A Delsarte–Yudin test of an eigenspace embedding of the M22 graph as a ground state of 1/r² on S²⁰

N = 77 classical particles lie on the unit sphere in ℝ²¹, and r is the chord between two. The energy E sums 1/r² over all 2926 pairs, and E₀ is its minimum. The candidate is the vertices of the M22 graph, which is distance-regular with intersection array {16, 15; 1, 4}, projected on the eigenspace −6 of its adjacency matrix and normalized.

Bounds are rounded outwards (lower ones down, upper ones up). Unlike other decimals, differences from a bound (also as percentages) use its printed value.

A vertex has 16, 60 others at graph distances 1, 2. The eigenvalue equation for the inner products t_i at distance i reads 16t₁ = −6, 1 + 15t₂ = −6t₁, so they are −3/8, 1/12. Their squares sum to 11/3 over all vertices, which confirms the dimension 77/(11/3) = 21.

With t = x·y = 1 − r²/2, a pair has f(t) = 1/(2 − 2t). The zonal polynomials of S²⁰ are P₁ = t, P₂ = (21t² − 1)/20, P₃ = (23t³ − 3t)/20, P₄ = (575t⁴ − 138t² + 3)/440, … Decimals are calculated from unrounded values, and then rounded.
t | partners n | f | P₂ | P₃ | P₄
−3/8 | 16 | 4/11 | 25/256 | −9/2048 | −375/32768
1/12 | 60 | 6/11 | −41/960 | −409/34560 | 3901/829440
So E/N = ½ Σ n f = 212/11. The candidate's structure factors S_k = 1 + Σ n P_k are S₁ = 0, S₂ = 0, S₃ = 253/1152, S₄ = 60775/55296, so it's a 2-design. Any configuration's S_k are sums of squares, and for h = Σ c_k P_k,
2E/N = 77c₀ − h(1) + Σ n (f − h) + Σ_(k≥1) c_k S_k.
A bound needs h ≤ f and c₁, c₂, … ≥ 0.

Interpolating f at its own −3/8, −3/8, 1/12, 1/12 gives Newton coefficients 4/11, 32/121, 384/1331, 4608/14641, and h = 53644/102487 + (184024/336743) P₁ + (48640/102487) P₂ + (92160/336743) P₃. It proves E₀/N ≥ 19.2426, and misses the candidate by (c₃S₃)/2 ≈ 0.0301.

In an ideal 3-design, the 76 partners would have Σt = −1, Σt² = 8/3, Σt³ = −1. Gauss quadrature puts them at the roots of 33t² + 12t − 1, that is at −0.4335, 0.0699, with weights 12.54, 63.46. Let h touch f nearby. The divided differences of f at −3/7, −3/7, 1/14, 1/14 are
order 0: 7/20, 7/20, 7/13, 7/13
order 1: 49/200, 49/130, 98/169
order 2: 343/1300, 343/845
order 3: 2401/8450
Newton's products expand as
t + 3/7 = 3/7 + P₁
(t + 3/7)² = 34/147 + (6/7) P₁ + (20/21) P₂
(t + 3/7)²(t − 1/14) = 25/1029 + (285/1127) P₁ + (110/147) P₂ + (20/23) P₃
So h = 707/1352 + (84427/155480) P₁ + (392/845) P₂ + (4802/19435) P₃. The slack f − h = (2401/8450)(t + 3/7)²(t − 1/14)²/(1 − t) is nonnegative on [−1, 1). Hence E₀/N ≥ (77c₀ − h(1))/2 = (77 × 707/1352 − 231/130)/2, and
19.2443 ≤ E₀/N ≤ 19.2728.

These bounds differ by 0.0285, which is 3.6% of the 0.783 saved over random positions. Of the slack, 3.3% comes from t = −3/8, 1.2% from t = 1/12 and 95.5% from S₃. The candidate is not a ground state: numerical descent reaches a verified E/N ≤ 19.2693, which is below the candidate's E/N by 0.00343, or 12% of the gap. So 19.2443 ≤ E₀/N ≤ 19.2693.

Lower degrees give 18.75 (degree 1, contacts at −0.013) and 19.08 (degree 2, contacts at −1, 0.022).